Seven quantum particles joined as a network of 18 bonds: bounds from springs

Seven distinguishable particles of mass 1 move in the two-dimensional continuum at zero total momentum. They are bonded along 12, 13, 14, 15, 16, 17, 23, 25, 26, 34, 35, 36, 37, 45, 47, 56, 57, 67, and H = Σpᵢ²/2mᵢ + Σ_bonds v(r), with ħ = 1. Bound the ground-state energy E for v = −1/r and v = r⁴.

Bounds are rounded outwards (lower ones down, upper ones up), and the constants in their formulas in the safe direction. Percentages come from the printed numbers.

If the kinetic energy is at least Σap², with each p conjugate to its bond, then E is at least the sum of the lowest levels e(a) of ap² + v. The naive split divides each particle's 1/2m equally among its bonds. Any springs kr²/2 on the bonds give a split that wastes nothing: if their ground state has ⟨r²⟩ = D on a bond, then a = kD²/2 and p = Σₗ⟨rₗ·r⟩pₗ/⟨r²⟩ (optimized Hall–Post). In the tables D, a and e are rounded down in turn, and sums count each bond of a row. For k = 1 the normal modes' z = ω² solve (z − 5)(z − 7)³(z² − 10z + 23) = 0, and are 3.59, 5, 6.41, 7, 7, 7, so Σω = ΣD ≈ 14.60.
bonds | naive a | D | a
12, 14, 23, 25, 34, 45 | 1/12 + 1/8 = 5/24 | 0.838547 | 0.351580
13, 15, 35 | 1/12 + 1/12 = 1/6 | 0.755928 | 0.285713
16, 17, 36, 37, 56, 57 | 1/12 + 1/10 = 11/60 | 0.791438 | 0.313187
26, 47 | 1/8 + 1/10 = 9/40 | 0.861573 | 0.371154
67 | 1/10 + 1/10 = 1/5 | 0.828719 | 0.343387

For v = −1/r, scaling gives e(a) = −1/a. The best springs obey k ∝ 1/D^(3/2), solved by iteration (0.06 s) and rounded.
bond | naive e | e at k = 1 | tuned k | D | a | e
12 (×6) | −4.800 | −2.845 | 0.79 | 0.9241 | 0.3373 | −2.965
13 (×3) | −6.000 | −3.501 | 1 | 0.7905 | 0.3124 | −3.202
16 (×6) | −5.455 | −3.193 | 0.91 | 0.8409 | 0.3217 | −3.109
26 (×2) | −4.445 | −2.695 | 0.75 | 0.9604 | 0.3458 | −2.892
67 | −5.000 | −2.913 | 0.83 | 0.8930 | 0.3309 | −3.023
Summing over bonds gives E ≥ −93.420 (naive), −55.034 (k = 1) and −54.857 (tuned k). Parabolas α + 4.11 kr²/2 that touch v lie above it, so envelope theory gives Σα + Σω ≤ −41.129 + 13.526 × √4.11, and E ≤ −13.707. A Gaussian with variances sD has ⟨H⟩ ≤ 3.3814/s − 24.135/√s, so E ≤ −43.066 at s = 0.0785. Write it as exp(−ρ²/4s). Any function of this hyperradius ρ sees at most −1.1272∇² − 78.250/ρ in 12 dimensions, the operator that reproduces those terms, so E ≤ −44.893.
Thus −54.857 ≤ E ≤ −44.893. Relative to the best upper bound, the three splits fall short by 108%, 23% and 22%, and the envelope misses by 69%. Tuning the springs closes 2% of the gap left at k = 1.

For v = r⁴, scaling gives e(a) ≥ 2.34482 a^(2/3). The best springs obey k ∝ D, solved by iteration (0.06 s) and rounded.
bond | naive e | e at k = 1 | tuned k | D | a | e
12 (×6) | 0.824 | 1.16804 | 0.98 | 0.853370 | 0.356837 | 1.17965
13 (×3) | 0.710 | 1.01717 | 0.9 | 0.783260 | 0.276073 | 0.99416
16 (×6) | 0.756 | 1.08138 | 0.93 | 0.815527 | 0.309264 | 1.07233
26 (×2) | 0.867 | 1.21100 | 1 | 0.872714 | 0.380814 | 1.23192
67 | 0.801 | 1.14982 | 0.97 | 0.848914 | 0.349517 | 1.16346
Summing over bonds gives E ≥ 14.145 (naive), 20.11985 (k = 1) and 20.12166 (tuned k). Parabolas α + 2.3 kr²/2 that touch v lie below it, so envelope theory gives Σα + Σω ≥ −5.397 + 14.252 × √2.3, and E ≥ 16.217. A Gaussian with variances sD has ⟨H⟩ ≤ 3.5631/s + 99.555 s², so E ≤ 20.434 at s = 0.262. Functions of its hyperradius see at most −1.1877∇² + 0.59259 ρ⁴ in 12 dimensions, so E ≤ 20.339.
Thus 20.12166 ≤ E ≤ 20.339. Relative to the best upper bound, the three splits fall short by 30%, 1.1% and 1.1%, and the envelope misses by 20%. Tuning the springs closes under 1% of the gap left at k = 1.